Sums of squares for the gap of an AKLT chain with biaxial anisotropy

On an infinite chain with the Cartesian spin-1 states |x⟩, |y⟩, |z⟩, Ω has amplitudes ⋯A(s₁)A(s₂)⋯, where
A(x) = [[0,1], [1,0]]
A(y) = [[0,3], [−3,0]]
A(z) = [[5,0], [0,−5]]
In H = Σhᵢ, each h projects 2 adjacent sites on the kernel of their density matrix in Ω. Bound the bulk gap Δ.

All bounds are rounded outwards (lower ones down, upper ones up). The percentage width comes from the printed bounds, as does the factor after “at least”, which is rounded down.

The entries of A(s₁)A(s₂) give the 2-site states that occur in Ω:
(1,1): |xx⟩ − 3|xy⟩ + 3|yx⟩ − 9|yy⟩ + 25|zz⟩
(1,2): −5|xz⟩ − 15|yz⟩ + 5|zx⟩ + 15|zy⟩
(2,1): 5|xz⟩ − 15|yz⟩ − 5|zx⟩ + 15|zy⟩
(2,2): |xx⟩ + 3|xy⟩ − 3|yx⟩ − 9|yy⟩ + 25|zz⟩
They span 4 of 9 dimensions. Products of length 2 span all 2×2 matrices and 3 sites have exactly 4 zero-energy states. So on any longer stretch those differ only by their end indices, and Ω is the infinite chain's only one. The range of h, split into the parts P that it does not mix, is the orthogonal complement, spanned by these orthogonal vectors (squared norms in brackets):
P₁: φ₁ = 2|xx⟩ + 3|yy⟩ + |zz⟩ (14); φ₂ = 12|xx⟩ − 7|yy⟩ − 3|zz⟩ (202)
P₂: φ₃ = |xy⟩ + |yx⟩ (2)
P₃: φ₄ = |xz⟩ + |zx⟩ (2)
P₄: φ₅ = |yz⟩ + |zy⟩ (2)

The transfer map E(X) = ΣA(s)XA(s)ᵀ is [[25,10], [10,25]] on X₁₁,X₂₂ and [[−25,−8], [−8,−25]] on X₁₂,X₂₁. From (x + 33)(x + 17)(x − 15)(x − 35) = 0 its top eigenvalue is λ = 35, with left eigenvector L = diag(1, 1) and right R = diag(1, 1). The next in modulus is −33, so the correlation length is 17.0.

Upper bound. Superpose, with phases zˣ = e^(ikx), the states in which site x has B in place of A, where B(x) = 0, B(y) = 4e₁₁ − e₂₂, B(z) = 4e₁₂ − 4e₂₁ in matrix units eᵢⱼ. A term of H feels only the copies with B under it, and each φ contributes:
φ | N = ⟨φ|BA + zAB⟩ | tr(N†LNR)/‖φ‖²
φ₁ | (16+11z)e₁₂ + (−11−16z)e₂₁ | 377/7 + (352/7) cos k
φ₂ | (−24−39z)e₁₂ + (39+24z)e₂₁ | 2097/101 + (1872/101) cos k
φ₃ | (4−z)e₁₂ + (−1+4z)e₂₁ | 17 − 8 cos k
φ₄ | (4−4z)e₁₁ + (−4+4z)e₂₂ | 32 − 32 cos k
φ₅ | (8+8z)e₁₁ + (−7−7z)e₂₂ | 113 + 113 cos k
The sum 236.6 + 141.8 cos k, over λ²tr(LR) = 2450, is the energy per site: 0.03869 at k = π. Copies 0,1,2,3 sites apart overlap by 7/10, −736/1225, 0.574, −0.545, and the Fourier sum of all overlaps is the squared norm per site, 1557/70. So Δ ≤ 0.00174. The single mode Σₓe^(ikx)(Oₓ − ⟨O⟩)Ω with O = |z⟩⟨y| and k = π gives 0.0150. Optimizing B on 1, 2, 3, 4, 5 sites (8, 24, 72, 216, 648 parameters, 3 s) gives Δ ≤ 0.00173, 0.00173, 0.00173, 0.00173, 0.00173 at k = π.

A short certificate, checked exactly, is M = 0.5{h₁,h₂} + 0.5{h₂,h₃} + {h₁,h₃} + ΣᵢΣ_P aᵢ(P) Pᵢ ≥ 0, where h = ΣP:
P | a₁, a₂, a₃ | 1 − Σa
P₁, P₂, P₃ | 0.25, 0.5, 0.249 | 0.001
P₄ | 0.1, 0.75, 0.149 | 0.001
The anticommutators have total weight 1 at each distance up to 2, as in H², and farther terms commute and have products ≥ 0. So the translates of M add up to at most H² − 0.001H, and Δ ≥ 0.001.

Lower bounds. Let εₘ be the least nonzero level of m consecutive terms with open ends. Terms more than 1 apart commute, so their products are ≥ 0, and ‖h‖ ≤ 1. Squaring the block and adding its translates, as Knabe did, then gives Δ ≥ (mεₘ − 1)/(m − 1), which no length below makes positive. More flexibly, a semidefinite program makes Σᵢⱼhᵢhⱼ/(m − |i − j|) − γΣhᵢ/m + Y⊗1 − 1⊗Y ≥ 0 on the block, where Y acts on the excited states of m − 1 terms, within each class of strings that they connect. Over all translates Y cancels and only distant products are missing, so H² ≥ γH and Δ ≥ γ.
m | largest matrix | εₘ ≥ | unknowns in Y | γ | seconds
2 | 7 | 1/2 | 6 | none | 0.02
3 | 21 | 0.2936 | 78 | 0.00102 | 0.05
4 | 61 | 0.1921 | 780 | 0.00141 | 0.5
5 | 183 | 0.1353 | 7260 | 0.00158 | 69

What mattered at m = 4. Each version of that inequality is limited by a worst block state (uncertified), whose products at distance 0, 1, … add up to about the best γ, in units of its energy. With Y = 0 it has 14, 36, 36, 14% of its energy on successive terms, whereas Y forces equal shares.
version | % of its energy in the leading parts of h | products by distance | γ
Y = 0 | P₃: 69, P₂: 31, the rest: <1 | 1.000, −1.077, ≈0, ≈0 | none
no products beyond distance 1 | P₃: 45, P₁: 39, P₂: 16, the rest: <1 | 1.0000, −0.9987 | 0.00134
full | P₃: 69, P₂: 31, the rest: <1 | 1.0000, −0.9986, ≈0, ≈0 | 0.00141
The best trial state puts 6, 25, 69, ≈0% of its energy in P₁, P₂, P₃, P₄.

So 0.00158 ≤ Δ ≤ 0.00173, a width of 8.7% of the upper bound. The level ε₅ exceeds Δ by a factor of at least 78. A ring of 9 sites has gap 0.0619 (uncertified), but these bounds are for the infinite chain.